Band bottom of a hexagonal array of antidots with space group P3̄m1

A particle in the infinite continuum has H = −∇²/(4π²) + V. The cell is spanned by two unit vectors 120° apart and a perpendicular one of length 1. With centres in fractional coordinates, V = 0.3 in balls of radius 0.22 centred at (1/3, 2/3, 0.2) and (2/3, 1/3, 0.8); and V = 0 elsewhere. Bound its least energy E₀.

Bounds are rounded outwards (lower ones down, upper ones up), and each term in a sum's upper bound is rounded up. Percentage widths come from the printed numbers.

The balls fill f = 2×(4π/3)×0.22³/(√3/2) ≈ 0.10300446 of the cell. So ⟨V⟩ ≈ 0.0309013, its variance is σ² ≈ 0.0083155, and 0 ≤ E₀ ≤ 0.03091. Wave vectors are listed in the reciprocal basis, so exp(2πi G·r) is periodic for integers G = (h, j, l), and |G|² = (4/3)[h² + hj + j² + 0.75l²]. The ground state is periodic, and every wave but the constant has kinetic energy t = |G|² ≥ 1. Temple's bound is ⟨V⟩ − σ²/(1 − ⟨V⟩) ≥ 0.02232. Capping all those t at 1 lowers H to 1 + V minus the projector on the constant. So E is a lower bound if 1 + V − E is positive, with harmonic mean at least 1. At E = 0.02422 that mean is 1/(0.10300446/1.27578 + 0.89699554/0.97578) ≈ 1.000002.

The Fourier coefficients are V(G) = V f F S, where F = 3(sin x − x cos x)/x³ at x = 2π|G| × radius, and S is the mean of exp(−2πi G·r) over the centres. Let w sum |V(G)|² over a set of equivalent G, so that by Parseval the w total σ². Off the constant, H ≥ t, so by the Schur complement any E below 1 with Σ w/(t − E) ≤ ⟨V⟩ − E is a lower bound. Try E = 0.02797, with F and w calculated from unrounded values:

G | count | t | x | F | S | w | w/(t − 0.02797) ≤
(0, 0, 1) | 2 | 1 | 1.38 | 0.822 | 0.309 | 0.0001231 | 0.000127
(1, 0, 0) | 6 | 4/3 | 1.60 | 0.767 | −0.5 | 0.00084340 | 0.000647
(1, 0, 1) | 6 | 7/3 | 2.11 | 0.620 | −0.978 | 0.0021043 | 0.000913
(0, 1, 1) | 6 | 7/3 | 2.11 | 0.620 | 0.669 | 0.00098472 | 0.000428
(1, 1, 0) | 6 | 4 | 2.76 | 0.417 | 1 | 0.00099731 | 0.000252
(0, 0, 2) | 2 | 4 | 2.76 | 0.417 | −0.809 | 0.0002176 | 0.000055
(1, 1, 1) | 12 | 5 | 3.09 | 0.319 | 0.309 | 0.0001112 | 0.000023
(2, 0, 0) | 6 | 16/3 | 3.19 | 0.289 | −0.5 | 0.0001199 | 0.000023
(1, 0, 2) | 6 | 16/3 | 3.19 | 0.289 | −0.105 | 5.24×10⁻⁶ | 0.000001
(0, 1, 2) | 6 | 16/3 | 3.19 | 0.289 | 0.914 | 0.0004003 | 0.000076

The remaining 0.002408, or 29% of σ², has t ≥ 19/3 and adds at most 0.000382. The total, 0.002927, is under ⟨V⟩ − E ≥ 0.002931, so E₀ ≥ 0.02797, which beats 0.02422.

Now keep all waves below t = Λ, and write [g] for a function's matrix in them. Schur's bound subtracts ([V²] − [V]²)/(Λ − E) from [V]. Capping the kinetic energy at Λ replaces [V] by [1/(Λ + V − E)]⁻¹ − Λ + E, since a positive g is at least [1/g]⁻¹. Either way, E is a lower bound if t plus that matrix has no eigenvalue below E.

waves | Λ | Ritz (upper) | Schur | capped | width/(⟨V⟩ − E₀) | time
1 | 1 | 0.0310 | 0.0223 | 0.0242 | 280% | 2 ms
21 | 4 | 0.02893 | 0.02798 | 0.02801 | 38% | 3 ms
59 | 19/3 | 0.02857 | 0.02822 | 0.02823 | 14% | 6 ms
145 | 12 | 0.02852 | 0.02836 | 0.02836 | 6.6% | 21 ms
405 | 25 | 0.028476 | 0.028430 | 0.028430 | 1.9% | 0.3 s
1057 | 44 | 0.028469 | 0.028447 | 0.028448 | 0.86% | 3.4 s

So 0.028448 ≤ E₀ ≤ 0.028469. The table's percentages take ⟨V⟩ − E₀ as 0.0024323. From 145 waves on, the width falls about as Λ^−1.6. The Ritz state has kinetic energy 0.0023, and 8.7% of its weight in the balls, which fill 10%.

Second-order perturbation theory has Σw/t ≈ 0.0001231 + 0.0006326 + 0.0009018 + 0.0004220 + 0.0002493 + 0.0000544 + 0.0000222 + 0.0000225 + 0.0000010 + 0.0000751, plus at most 0.000381. Its energy, in [0.02801, 0.02840], is provably too low.

At other strengths:

V scaled by | ⟨V⟩ | capped, one wave | E₀ from 405 waves
−1 | −0.03090 | −0.04167 | [−0.033781, −0.033724]
0.25 | 0.00773 | 0.00723 | [0.007562, 0.007566]
1 | 0.03090 | 0.02422 | [0.028430, 0.028476]
4 | 0.12361 | 0.05769 | [0.09131, 0.09186]